Classical spins with Kitaev terms on the square lattice, with J₁ and K₂

The infinite square lattice consists of the integer points (x, y), with metric R² = x² + y². Each site has a classical unit vector S in three dimensions, and each pair of class 1 has the energy J₁ S·S′ and each pair of class 2 has the energy K₂ S_γS′_γ. For the separation (x, y) from S to S′, n is the shortest integer vector along (x, y, 0), and γ is the axis on which n vanishes.

class | R² | example | pairs per site
1 | 1 | (0,0) to (1,0) | 2
2 | 2 | (0,0) to (1,1) | 2

Bound the ground-state energy per site, E₀, for (J₁, K₂) = (−3, 2), (−2, 3), (1, 1) and (3, 2).

Lower bounds given as decimals are rounded down. Gaps come from the printed bounds.

The Luttinger–Tisza method relaxes |S| = 1 on every site to ⟨|S|²⟩ = 1 on average. The energy is then a quadratic form in Fourier modes, so E₀ ≥ min λ(k), where λ is the lowest eigenvalue of Λ = ½ Σ M e^(ik·r), summed over the separations r, with M the matrix of a bond S·MS′. Here k·r = ux + vy. The nonzero upper entries are
Λ(x,x) = Λ(y,y) = J₁(cos u + cos v)
Λ(z,z) = J₁(cos u + cos v) + 2K₂ cos u cos v

Symmetric points of the zone, with some exact eigenvalues, are:
k₁ = (0°, 0°): 2J₁ (×2), 2J₁ + 2K₂
k₂ = (180°, 0°): −2K₂, 0 (×2)
k₃ = (180°, 180°): −2J₁ (×2), 2K₂ − 2J₁

For (−3, 2), the largest singular value of M is 3 in class 1 and 2 in class 2, so term by term E₀ ≥ −2·3 − 2·2 = −10.
In floating point, λ = −6, −4, 6 at the symmetric points. The least found is −6, at k₁. A grid of N steps along each reciprocal period misses at most B(2π/N)²/8, where B sums bounds on Λ's second derivatives in those phases. With B = 14, the grids N = 8, 64, 8192 (refined only where needed, in interval arithmetic) each have the least λ = −6, and so prove E₀ ≥ −7.1, −6.017, −6.0001.
Parallel spins along (−1,0,0) have energies per site, coupling by coupling, of (−6, 0) and E = −6. So −6.0001 ≤ E₀ ≤ −6. Relative to the size of the upper bound, the gaps were 67% (terms) and 0.0017% (Luttinger–Tisza, all from the grid and rounding).

For (−2, 3), the largest singular value of M is 2 in class 1 and 3 in class 2, so term by term E₀ ≥ −2·2 − 2·3 = −10.
Here λ = −4, −6, 4 at the symmetric points. The least found is −6, at k₂. With B = 16, the grids N = 8, 64, 8192 each have the least λ = −6, and so prove E₀ ≥ −7.3, −6.020, −6.0001.
Collinear spins with periods (1,0), (0,2), pointing along [0,0,1] at (0,0); [0,0,−1] at (0,1), have energies (0, −6) and E = −6. So −6.0001 ≤ E₀ ≤ −6. The gaps were 67% (terms) and 0.0017% (Luttinger–Tisza, all from the grid and rounding).

For (1, 1), the largest singular value of M is 1 in class 1 and 1 in class 2, so term by term E₀ ≥ −2·1 − 2·1 = −4.
Here λ = 2, −2, −2 at the symmetric points. The least found is −2, at k₂ and k₃. With B = 6, the grids N = 8, 64, 8192 each have the least λ = −2, and so prove E₀ ≥ −2.47, −2.0073, −2.0001.
Collinear spins with periods (1,1), (1,−1), pointing along [−1,0,0] at (0,0); [1,0,0] at (1,0), have energies (−2, 0) and E = −2. So −2.0001 ≤ E₀ ≤ −2. The gaps were 100% (terms) and 0.0050% (Luttinger–Tisza, all from the grid and rounding).

For (3, 2), the largest singular value of M is 3 in class 1 and 2 in class 2, so term by term E₀ ≥ −2·3 − 2·2 = −10.
Here λ = 6, −4, −6 at the symmetric points. The least found is −6, at k₃. With B = 14, the grids N = 8, 64, 8192 each have the least λ = −6, and so prove E₀ ≥ −7.1, −6.017, −6.0001.
Collinear spins with periods (1,1), (1,−1), pointing along [−1,0,0] at (0,0); [1,0,0] at (1,0), have energies (−6, 0) and E = −6. So −6.0001 ≤ E₀ ≤ −6. The gaps were 67% (terms) and 0.0017% (Luttinger–Tisza, all from the grid and rounding).